The best order of 8 unequal inverse-square repellers in a linear harmonic trap

8 classical particles move on the x axis: 3 of kind A (charge q = 2, trap energy 0.5x²), 2 of kind B (charge q = 3, trap energy 0.5x²), 2 of kind C (charge q = 4, trap energy 0.5x²) and 1 of kind D (charge q = 6, trap energy 0.5x²). A pair at distance r adds qq′/r². Find the order in the ground state, and enclose its energy E₀.

Bounds, including the cost of other orders, are rounded outwards (lower ones down, upper ones up), and the closest rival's energy down and its slack up. Percentages come from the printed bounds.

Clusters first. Write each trap energy as kx²/2. The k total 8, so Lagrange's identity bounds the trap energy below by Σ_pairs kk′r²/16, and each pair can be minimized alone.
pair | number | energy | best r | minimum
AA | 3 | (1/16)r² + 4/r² | 2.828 | 1.0000
AB | 6 | (1/16)r² + 6/r² | 3.13 | 1.2247
AC | 6 | (1/16)r² + 8/r² | 3.364 | 1.4142
AD | 3 | (1/16)r² + 12/r² | 3.722 | 1.7321
BB | 1 | (1/16)r² + 9/r² | 3.464 | 1.5000
BC | 4 | (1/16)r² + 12/r² | 3.722 | 1.7321
BD | 2 | (1/16)r² + 18/r² | 4.12 | 2.1213
CC | 1 | (1/16)r² + 16/r² | 4 | 2.0000
CD | 2 | (1/16)r² + 24/r² | 4.427 | 2.4495
So E₀ ≥ 43.59. The sum of a triple's three such pair energies has the minimum (certified as below) AAA 3.674 (×1), AAB 4.132 (×6), AAC 4.516 (×6), AAD 5.158 (×3), BAB 4.623 (×3), BAC 5.037 (×12), BAD 5.731 (×6), CAC 5.477 (×3), CAD 6.217 (×6), BBC 5.984 (×2), BBD 6.774 (×1), CBC 6.481 (×2), CBD 7.312 (×4), CCD 8.263 (×1). Each pair lies in 6 triples, and dividing the total by 6 gives E₀ ≥ 50.44. The 70 clusters of 4, divided by 15, give 56.93. The 56 clusters of 5, divided by 20, give 62.94.

In a fixed order each pair energy is convex in x′ − x, so it lies above its tangent at trial positions, a constant force 2qq′/r³. The particles then decouple. With G the net force on one from the others, minimizing kx²/2 − Gx gives E ≥ E_trial − Σ (kx − G)²/(2k) for that whole order. Take CCAAABBD at −5.072, −3.107, −1.684, −0.603, 0.455, 1.669, 3.121, 5.222. For each later particle, a row gives the distance, the pair energy and the force on that particle.
C₁ | 1.965, 4.1437627, 4.2176 | 3.388, 0.6969525, 0.4114 | 4.469, 0.4005616, 0.1793 | 5.527, 0.2618853, 0.0948 | 6.741, 0.2640782, 0.0783 | 8.193, 0.1787703, 0.0436 | 10.294, 0.2264868, 0.044
C₂ | 1.423, 3.9507558, 5.5527 | 2.504, 1.2759138, 1.0191 | 3.562, 0.6305248, 0.354 | 4.776, 0.526081, 0.2203 | 6.228, 0.3093742, 0.0993 | 8.329, 0.3459597, 0.0831
A₃ | 1.081, 3.4230134, 6.333 | 2.139, 0.8742556, 0.8174 | 3.353, 0.533684, 0.3183 | 4.805, 0.259875, 0.1082 | 6.906, 0.2516101, 0.0729
A₄ | 1.058, 3.5734578, 6.7551 | 2.272, 1.1623438, 1.0232 | 3.724, 0.4326452, 0.2324 | 5.825, 0.3536628, 0.1214
A₅ | 1.214, 4.0711197, 6.707 | 2.666, 0.844172, 0.6333 | 4.767, 0.5280693, 0.2216
B₆ | 1.452, 4.2688341, 5.8799 | 3.553, 1.4258771, 0.8026
B₇ | 2.101, 4.0777482, 3.8817
particle | G | kx | slack
C₁ | −5.069 | −5.072 | 4.5×10⁻⁶
C₂ | −3.1109 | −3.107 | 7.6×10⁻⁶
A₃ | −1.6857 | −1.684 | 1.4×10⁻⁶
A₄ | −0.6007 | −0.603 | 2.6×10⁻⁶
A₅ | 0.4594 | 0.455 | 9.7×10⁻⁶
B₆ | 1.6646 | 1.669 | 9.7×10⁻⁶
B₇ | 3.115 | 3.121 | 1.8×10⁻⁵
D₈ | 5.2273 | 5.222 | 1.4×10⁻⁵
The rows' pair energies sum to 6.1724974 + 7.0386093 + 5.3424381 + 5.5221096 + 5.443361 + 5.6947112 + 4.0777482, and the trap adds 39.2903045. The minimum for CCAAABBD is therefore in [78.58171, 78.58178].

trial for CCAAABBD | lower | upper | gap/E₀
equal spacing 1.5 from −5.25, matched to the equilibrium | −42 | 87 | 164%
equilibrium rounded to 0.1 | 77.0 | 78.7 | 2.2%
equilibrium rounded to 0.01 | 78.510 | 78.584 | 0.094%
equilibrium rounded to 0.001 | 78.581710 | 78.581780 | 8.9×10⁻⁵%
Measured from the final upper bound, the cluster bounds leave 45%, 36%, 28% and 20%.

The closest rival, CCBAAABD, taken at −5.176, −3.218, −1.644, −0.429, 0.628, 1.707, 3.014, 5.118, has the unbalanced forces 0.0002, −0.0083, 0.0162, −0.0233, 0.0157, 0.0047, −0.006, 0.0009, so it can't go below its energy less its slack, 78.6264 − 0.0006 = 78.6258. Certifying all 840 orders (up to reflection) at their equilibria, in interval arithmetic, took 2.2 s. The table has the lowest 14 and the highest two.
rank | order | spacings | E, at least
1 | CCAAABBD | 1.96, 1.42, 1.08, 1.06, 1.21, 1.45, 2.10 | 78.581775
2 | CCBAAABD | 1.96, 1.57, 1.21, 1.06, 1.08, 1.31, 2.10 | 78.6264
3 | CBBAAACD | 1.83, 1.45, 1.21, 1.06, 1.08, 1.42, 2.24 | 78.6523
4 | CBAAABCD | 1.84, 1.30, 1.08, 1.06, 1.21, 1.58, 2.24 | 78.812
5 | CCAABABD | 1.96, 1.42, 1.08, 1.19, 1.21, 1.31, 2.10 | 78.866
6 | CCABAABD | 1.96, 1.43, 1.21, 1.19, 1.08, 1.31, 2.10 | 78.875
7 | CBABAACD | 1.83, 1.30, 1.21, 1.19, 1.08, 1.42, 2.24 | 78.977
8 | CBAABACD | 1.83, 1.30, 1.08, 1.19, 1.21, 1.43, 2.24 | 79.022
9 | CBCAAABD | 1.83, 1.56, 1.32, 1.06, 1.08, 1.31, 2.10 | 79.269
10 | CCBAABAD | 1.96, 1.57, 1.21, 1.06, 1.21, 1.29, 1.94 | 79.340
11 | CBAAACBD | 1.83, 1.30, 1.08, 1.06, 1.32, 1.57, 2.10 | 79.385
12 | CABAABCD | 1.68, 1.28, 1.21, 1.06, 1.21, 1.58, 2.24 | 79.59
13 | CCABABAD | 1.96, 1.42, 1.21, 1.19, 1.22, 1.29, 1.93 | 79.60
14 | CCAABBAD | 1.96, 1.42, 1.08, 1.19, 1.35, 1.29, 1.93 | 79.65
839 | AACDCBBA | 1.28, 1.34, 1.75, 1.73, 1.44, 1.40, 1.41 | 96.47
840 | AABCDCBA | 1.28, 1.24, 1.43, 1.73, 1.75, 1.51, 1.40 | 96.63
The first equilibrium's energy is at most 78.581776. So 78.581775 ≤ E₀ ≤ 78.581776, and the ground state is CCAAABBD. Any inequivalent order costs at least 0.044 more, about 0.056% of E₀.